Ground-state bootstrap of a Fermi–Pasta–Ulam–Tsingou chain with fixed ends

On the whole of ℝ³, with ħ = 1, H = ½(p_x² + p_y² + p_z²) + V and
  V = −[x² + (y − x)² + (z − y)² + z²] + 0.5[x⁴ + (y − x)⁴ + (z − y)⁴ + z⁴] + 3(x² + y² + z²).
Bound the ground energy E₀ on both sides.

Bounds, including derived ones, are rounded outwards (lower ones down, upper ones up). Widths and growth factors come from the printed numbers, and keep two significant digits.

Expanded, V = x⁴ − 2x³y + 3x²y² − 2xy³ + y⁴ − 2y³z + 3y²z² − 2yz³ + z⁴ + x² + 2xy + y² + 2yz + z². The ground state is invariant under (x, y, z) → (−x, −y, −z) and (x, z) → (z, x). The partial derivatives of V are
  V_x = 4x³ − 6x²y + 6xy² − 2y³ + 2x + 2y
  V_y = −2x³ + 6x²y − 6xy² + 4y³ − 6y²z + 6yz² − 2z³ + 2x + 2y + 2z
  V_z = −2y³ + 6y²z − 6yz² + 4z³ + 2y + 2z
Stationarity, ⟨[H, O]⟩ = 0, gives
  O = xp_x: ⟨p_x²⟩ = 4⟨x⁴⟩ − 6⟨x³y⟩ + 6⟨x²y²⟩ − 2⟨xy³⟩ + 2⟨x²⟩ + 2⟨xy⟩
  O = yp_y: ⟨p_y²⟩ = −2⟨x³y⟩ + 6⟨x²y²⟩ − 6⟨xy³⟩ + 4⟨y⁴⟩ − 6⟨y³z⟩ + 6⟨y²z²⟩ − 2⟨yz³⟩ + 2⟨xy⟩ + 2⟨y²⟩ + 2⟨yz⟩
  O = xp_y − yp_x: −2⟨x⁴⟩ + 2⟨x³y⟩ − 2⟨xy³⟩ − 6⟨xy²z⟩ + 6⟨xyz²⟩ − 2⟨xz³⟩ + 2⟨y⁴⟩ + 2⟨x²⟩ + 2⟨xz⟩ − 2⟨y²⟩ = 0
  O = yp_z − zp_y: 2⟨x³z⟩ − 6⟨x²yz⟩ + 6⟨xy²z⟩ − 2⟨y⁴⟩ + 2⟨y³z⟩ − 2⟨yz³⟩ + 2⟨z⁴⟩ − 2⟨xz⟩ + 2⟨y²⟩ − 2⟨z²⟩ = 0
So E₀ = ⟨ε⟩, with ε = 3x⁴ − 6x³y + 9x²y² − 6xy³ + 3y⁴ − 6y³z + 9y²z² − 6yz³ + 3z⁴ + 2x² + 4xy + 2y² + 4yz + 2z².

Every state has ⟨O†O⟩ ≥ 0, and the ground state also has ⟨O†[H, O]⟩ ≥ 0, as O cannot lower its energy. For O = ∂_x + W, with a polynomial W, these are ⟨P⟩ ≥ 0 and ⟨N⟩ ≥ 0, where
  P = xV_x + W² − W_x, N = ½V_xx − 2WV_x + 0.5|∇W|², and likewise in the other variables.

From below:
  O = ∂_x + 1.9x + 0.2y: P₁ = 4x⁴ − 6x³y + 6x²y² − 2xy³ + 5.61x² + 2.76xy + 0.04y² − 1.9
  O = ∂_y + 0.2x + 2.1y + 0.2z: P₂ = −2x³y + 6x²y² − 6xy³ + 4y⁴ − 6y³z + 6y²z² − 2yz³ + 0.04x² + 2.84xy + 0.08xz + 6.41y² + 2.84yz + 0.04z² − 2.1
  O = ∂_z + 0.2y + 1.9z: P₃ = −2y³z + 6y²z² − 6yz³ + 4z⁴ + 0.04y² + 2.76yz + 5.61z² − 1.9
  ε − 0.5P₁ − 0.5P₂ − 0.5P₃ = x⁴ − 2x³y + 3x²y² − 2xy³ + y⁴ − 2y³z + 3y²z² − 2yz³ + z⁴ − 0.825x² + 1.2xy − 0.04xz − 1.245y² + 1.2yz − 0.825z² + 2.95
This equals 2.44 + vᵀGv, where the positive pivots of G's Gaussian elimination show that it is a sum of squares:
  v = (z², yz, y², xz, xy, x², 1), G = [1, −1, 0.49, 0, 0.01, −0.17, −0.4125; −1, 2.02, −1, −0.01, 0.04, 0.01, 0.6; 0.49, −1, 1, −0.04, −1, 0.49, −0.6225; 0, −0.01, −0.04, 0.34, −0.01, 0, −0.02; 0.01, 0.04, −1, −0.01, 2.02, −1, 0.6; −0.17, 0.01, 0.49, 0, −1, 1, −0.4125; −0.4125, 0.6, −0.6225, −0.02, 0.6, −0.4125, 0.51], pivots ≈ 1.0, 1.0, 0.50, 0.34, 0.088, 0.45, 0.012
Hence E₀ ≥ 2.44.

From above:
  O = ∂_x + 2.9x − 0.1y + 0.1z: N₄ = −23.2x⁴ + 35.6x³y − 0.8x³z − 36x²y² + 1.2x²yz + 12.8xy³ − 1.2xy²z − 0.4y⁴ + 0.4y³z − 5.6x² − 17.2xy − 0.4xz + 3.4y² − 0.4yz + 5.215
  O = ∂_y − 0.1x + 3.3y − 0.1z: N₅ = −0.4x⁴ + 14.4x³y − 0.4x³z − 40.8x²y² + 1.2x²yz + 40.4xy³ − 2.4xy²z + 1.2xyz² − 0.4xz³ − 26.4y⁴ + 40.4y³z − 40.8y²z² + 14.4yz³ − 0.4z⁴ + 3.4x² − 18.8xy + 0.8xz − 7.2y² − 18.8yz + 3.4z² + 6.455
  O = ∂_z + 0.1x − 0.1y + 2.9z: N₆ = 0.4xy³ − 1.2xy²z + 1.2xyz² − 0.8xz³ − 0.4y⁴ + 12.8y³z − 36y²z² + 35.6yz³ − 23.2z⁴ − 0.4xy − 0.4xz + 3.4y² − 17.2yz − 5.6z² + 5.215
  −ε − 0.19N₄ − 0.16N₅ − 0.19N₆ = 1.472x⁴ − 3.068x³y + 0.216x³z + 4.368x²y² − 0.42x²yz − 2.972xy³ + 0.84xy²z − 0.42xyz² + 0.216xz³ + 1.376y⁴ − 2.972y³z + 4.368y²z² − 3.068yz³ + 1.472z⁴ − 1.48x² + 2.352xy + 0.024xz − 2.14y² + 2.352yz − 1.48z² − 3.0145
This equals −3.93 + vᵀGv:
  v = (z², yz, y², xz, xy, x², 1), G = [1.472, −1.534, 0.83, 0.108, −0.32, −0.12, −0.74; −1.534, 2.708, −1.486, 0.11, 0.56, −0.32, 1.176; 0.83, −1.486, 1.376, −0.14, −1.486, 0.83, −1.07; 0.108, 0.11, −0.14, 0.24, 0.11, 0.108, 0.012; −0.32, 0.56, −1.486, 0.11, 2.708, −1.534, 1.176; −0.12, −0.32, 0.83, 0.108, −1.534, 1.472, −0.74; −0.74, 1.176, −1.07, 0.012, 1.176, −0.74, 0.9155], pivots ≈ 1.5, 1.1, 0.56, 0.18, 0.083, 0.041, 0.026
Hence E₀ ≤ 3.93.

Give weight 1 to x, y and z and weight 2 to each momentum. Both conditions, for all O up to a total weight, and stationarity, for products of two such O, form a semidefinite program in the moments. Its least and greatest ⟨H⟩ bound E₀, and its duals are checked exactly. The width between the bounds is relative to the zero-point energy, E₀ − min V ≈ 3.06.

constraints | free moments | lower | upper | width | seconds
⟨V⟩ with position moments only | 13 | −0.0198 | none | — | 0.03
weight 2, without ⟨O†[H, O]⟩ ≥ 0 | 12 | 2.55 | none | — | 0.04
weight 2 (13 operators) | 12 | 2.55 | 3.82 | 0.42 | 0.06
weight 3 (32 operators) | 32 | 3.0379 | 3.087 | 0.016 | 0.2
weight 4 (71 operators) | 65 | 3.041516 | 3.04211 | 1.9×10⁻⁴ | 0.9
weight 5 (140 operators) | 129 | 3.04153333 | 3.04153413 | 2.6×10⁻⁷ | 8

Trial states give E₀ ≤ 3.061 (Hartree product) and E₀ ≤ 3.04153337 (24 oscillator states a variable). The bootstrap's upper bound passes the first at weight 4.

With constraints left out at weight 4, each bound's distance from the opposite end of the best interval, [3.04153333, 3.04153337], grows by the factor in brackets:

restriction | lower | upper
momenta appear in no product | 3.0319 (×550) | 3.67 (×1100)
no product of two momenta | 3.04138 (×8.8) | 3.04218 (×1.1)
no O above weight 2 mixes variables | 2.89 (×8700) | 3.32 (×480)
no O above weight 2 mixes three variables | 3.041513 (×1.2) | 3.04221 (×1.2)
⟨O†O⟩ only without momenta | 2.84 (×12000) | 3.123 (×140)

The same constraints bound other means. The further columns are uncertified.

mean of | certified at weight 4 | a loose optimum at weight 2, without ⟨O†[H, O]⟩ ≥ 0 | Hartree product state
x² | [0.21520, 0.21535] | 0.2644 | 0.21
y² | [0.19762, 0.19788] | 0.24 | 0.19
xy | [0.00289, 0.00307] | −0.026 | 0 within 10⁻⁴
xz | [0.00029, 0.00041] | 0.0078 | 0 within 10⁻⁴
x⁴ | [0.13226, 0.13235] | 0.08357 | 0.13
p_x² | [1.17365, 1.17391] | 0.96 | 1.18

The loose optimum has ⟨x⁴⟩/⟨x²⟩² = 1.20, while the true ratio is in [2.851, 2.858]. The variance of x is at least 0.215, so the dipole sum rule makes its polarizability at least 4 × 0.215² ≥ 0.184. The harmonic approximation min V + ½Σω, with min V ≈ −0.020 and ω ≈ 1.28, 1.73, 2.24, gives 2.605, which is provably too low.